Casimir bounds for V₁₀ as a 10-site fragment of the honeycomb lattice

Sites 1, 2, 4, 6, 8, 9 are V³⁺ (s = 1); sites 3, 5, 7, 10 are V⁴⁺ (s = 1/2). H = Σ J Sᵢ·Sⱼ over 10 bonds (model values, cm⁻¹):
J = 60 on 2–3, 4–5, 9–10
J = 20 on 2–5, 3–6, 5–9, 6–7, 6–10
J = −10 on 1–4, 4–8
Bound E₀, the lowest of its 11,664 energies, by splitting H into solvable pieces.

Bounds are rounded outwards (lower ones down, upper ones up). Gaps, the slack and its shares come from the printed numbers.

If H is a sum of pieces, E₀ is at least the sum of their lowest eigenvalues. S(A) sums the spins on the sites A, so S(A)² = Σ s(s+1) + 2Σ Sᵢ·Sⱼ. Two such spins of sizes a and b, coupled to c (written a ⊗ b → c), have S(A)·S(B) = [c(c+1) − a(a+1) − b(b+1)]/2. Images are under the 4 symmetries generated by (1 8) and (2 9)(3 10).

Minimizing each bond, E₀ ≥ −2×10×1×1 − 3×60×(1/2)×(1 + 1) − 5×20×(1/2)×(1 + 1) = −300. That would need S₅·S(2,4,9) = −3×1 = −3, below its minimum −2.

A star is a site with some of its neighbours. A linear program shares the couplings among stars:
  20 S₃·S(2,6) ≥ −20×(1/2)×(2 + 1) = −30; likewise S₁₀·S(6,9)
  20 S₅·S(2,4) ≥ −20×(1/2)×(2 + 1) = −30; likewise S₅·S(4,9)
  −10 S₁·S₄ ≥ −10×1×1 = −10; likewise S₄·S₈
  40 S₂·S₃ ≥ −40×(1/2)×(1 + 1) = −40; likewise S₉·S₁₀
  20 S₄·S₅ ≥ −20×(1/2)×(1 + 1) = −20
  20 S₆·S₇ ≥ −20×(1/2)×(1 + 1) = −20
Pairs in several pieces get their full J: 40 + 20 = 60 on 2–3; 3×20 = 60 on 4–5 (and pairs equivalent by symmetry). So E₀ ≥ −2×30 − 2×30 − 2×10 − 2×40 − 20 − 20 = −260.

Any state's mean energy bounds E₀ from above. A collinear state with 3, 5, 7, 10 down satisfies every bond and gives −3×30 − 7×10 = −160. In a coupled state Sᵢ acts as gᵢS(A) (projection theorem), with g = 1 at first. Joining A to B adds the energy K times the product S(A)·S(B), where K = Σ J gᵢgⱼ over the bonds between them:
  Align S(1,8) to 2: g = 1/2.
  S₂ with S₃, 1 ⊗ 1/2 → 1/2: product (0.75 − 2 − 0.75)/2 = −1, K = 60, energy −60; g scales by (2 − 1)/0.75 = 4/3 and −1/3.
  S₆ with S₇, 1 ⊗ 1/2 → 1/2: product (0.75 − 2 − 0.75)/2 = −1, K = 20, energy −20; g scales by (2 − 1)/0.75 = 4/3 and −1/3.
  S(2,3) with S₄, 1/2 ⊗ 1 → 3/2: product (3.75 − 0.75 − 2)/2 = 0.5, K = 0, energy 0; g scales by (0.75 + 0.5)/3.75 = 1/3 and 2/3.
  S(1,8) with S(6,7), 2 ⊗ 1/2 → 5/2: product (8.75 − 6 − 0.75)/2 = 1, K = 0, energy 0; g scales by (6 + 1)/8.75 = 4/5 and 1/5.
  S₉ with S₁₀, 1 ⊗ 1/2 → 1/2: product (0.75 − 2 − 0.75)/2 = −1, K = 60, energy −60; g scales by (2 − 1)/0.75 = 4/3 and −1/3.
  S(2,3,4) with S(9,10), 3/2 ⊗ 1/2 → 2: product (6 − 3.75 − 0.75)/2 = 0.75, K = 0, energy 0; g scales by (3.75 + 0.75)/6 = 3/4 and 1/4.
  S(2,3,4,9,10) with S₅, 2 ⊗ 1/2 → 3/2: product (3.75 − 6 − 0.75)/2 = −1.5, K = 2×20×(1/3) + 60×(1/2) = 130/3, energy −65; g scales by (6 − 1.5)/3.75 = 6/5 and −1/5.
  S(1,6,7,8) with S(2,3,4,5,9,10), 5/2 ⊗ 3/2 → 4: product (20 − 8.75 − 3.75)/2 = 3.75, K = −2×10×(2/5)×(3/5) + 2×20×(−1/10)×(4/15) = −88/15, energy −22.
So E₀ ≤ −2×60 − 20 − 65 − 22 = −227, with S = 4.

method | certified E₀ | relative gap to −236.40
10 bonds | ≥ −300.00 | 27%
+ 16 stars | ≥ −260.00 | 10%
+ mixtures of S(A)², S(B)², S(A)·S(B) (0.5 s) | ≥ −260.00 | 10%
SDP, ⟨O†O⟩ ≥ 0 for O linear in the spins (25 moments, <0.1 s) | ≥ −382.93 | 62%
SDP, O quadratic (368 moments, 0.2 s) | ≥ −236.97 | 0.24%
collinear | ≤ −160.00 | 32%
coupled | ≤ −227.00 | 4.0%
diagonalization (blocks ≤ 530, 0.2 s) | −236.41 to −236.40 | 0

Uncertified ⟨Sᵢ·Sⱼ⟩, averaged over images, in the ground state (coupled state in brackets): 0.874 (0.900) on 1–4, −0.956 (−1.000) on 2–3, −0.415 (−0.500) on 2–5, −0.378 (−0.100) on 3–6, −0.888 (−0.750) on 4–5, −0.963 (−1.000) on 6–7. The last split's slack, −236.4 + 260 = 23.6, divides among its pieces by how far their means in that state (from unrounded correlations) exceed their minima:
piece | mean | minimum | share with images
20 S₅·S(2,4) | −26.06 | −30 | 33%
20 S₃·S(2,6) | −26.67 | −30 | 28%
40 S₂·S₃ | −38.23 | −40 | 15%
−10 S₁·S₄ | −8.74 | −10 | 11%
20 S₄·S₅ | −17.8 | −20 | 9%
20 S₆·S₇ | −19.26 | −20 | 3%
Rounding makes the shares total 99%.

Diagonalization finds S = 4 for the ground state. It puts other total spins, led by 3, above −230.50, so at least 5.9 cm⁻¹ higher.